Ground state of 4 logarithmic charges on the interval (−2, 3) beside 3 fixed charges

4 classical unit charges move on the interval (−2, 3), with the pair energy −ln|x − x′|. Each also has the energy U(x) = −2 ln|x + 2| − 2 ln|x| − (1/2) ln|x − 3|, from a charge 2 fixed at −2, a charge 2 fixed at 0 and a charge 1/2 fixed at 3. Find the lowest energy E₀, and how many charges lie on each side of 0.

Bounds, including the cost of any other n, are rounded outwards (lower ones down, upper ones up). Gaps come from the printed bounds.

With the order fixed, and the number n of charges left of 0, every term is convex, so the energy lies above its tangent plane and a stationary point is that sector's minimum. Following Stieltjes, let y = Π(x − x_i). The force on x_i from the other mobile charges is y″/(2y′), and must equal U′ = −2/(x + 2) − 2/x − (1/2)/(x − 3). So (x³ − x² − 6x)y″ + (9x² − 14x − 24)y′ vanishes at all 4 zeros of y, and is a multiple of y. The leading power fixes the factor as 48x + λ, with λ still free.

Moving 48xy to the left leaves a tridiagonal eigenvalue problem for λ:
1 ↦ −48x
x ↦ −39x² − 14x − 24
x² ↦ −28x³ − 30x² − 60x
x³ ↦ −15x⁴ − 48x³ − 108x²
x⁴ ↦ −68x⁴ − 168x³
The leading minors of λ minus this matrix, by the three-term recursion, are
λ
λ² + 14λ − 1152
λ³ + 44λ² − 3072λ − 34560
λ⁴ + 92λ³ − 3984λ² − 224352λ + 1824768
λ⁵ + 160λ⁴ − 248λ³ − 606144λ² − 5689728λ + 211175424

The last has 5 real roots. Each gives a y with a different n, as isolating its zeros in interval arithmetic shows, so every sector is covered. Σx and E use the unrounded zeros.
λ | Σx | zeros | n | E, at least
−128.833 | −4.056 | −1.65, −1.243, −0.792, −0.371 | 4 | 2.1547
−74.259 | −0.417 | −1.564, −1.065, −0.532, 2.744 | 3 | −7.9656
−26.908 | 2.739 | −1.441, −0.803, 2.146, 2.837 | 2 | −13.8106
14.883 | 5.526 | −1.236, 1.518, 2.368, 2.877 | 1 | −16.010684
55.118 | 8.208 | 1, 1.819, 2.489, 2.9 | 0 | −14.7800
Each sector attains its E, so −16.010684 ≤ E₀ ≤ −16.010683, with n = 1. Any other n costs at least 1.2 more. For n = 1, y ≈ x⁴ − 5.526x³ + 6.409x² + 7.925x − 12.78.

Cluster bounds, for comparison. Averaging over all subsets of m charges, E is 12/(m(m − 1)) times the mean energy of a subset in the weaker field tU, with t = (m − 1)/3. The same equation gives a subset's minimum. The last column is the gap per pair, relative to the unit coupling.
m | t | best positions | minimum | factor | lower bound | gap
2 | 1/3 | −1.21, 2.739 | −3.06805 | 6 | −18.409 | 40%
3 | 2/3 | −1.229, 1.897, 2.838 | −8.47675 | 2 | −16.954 | 16%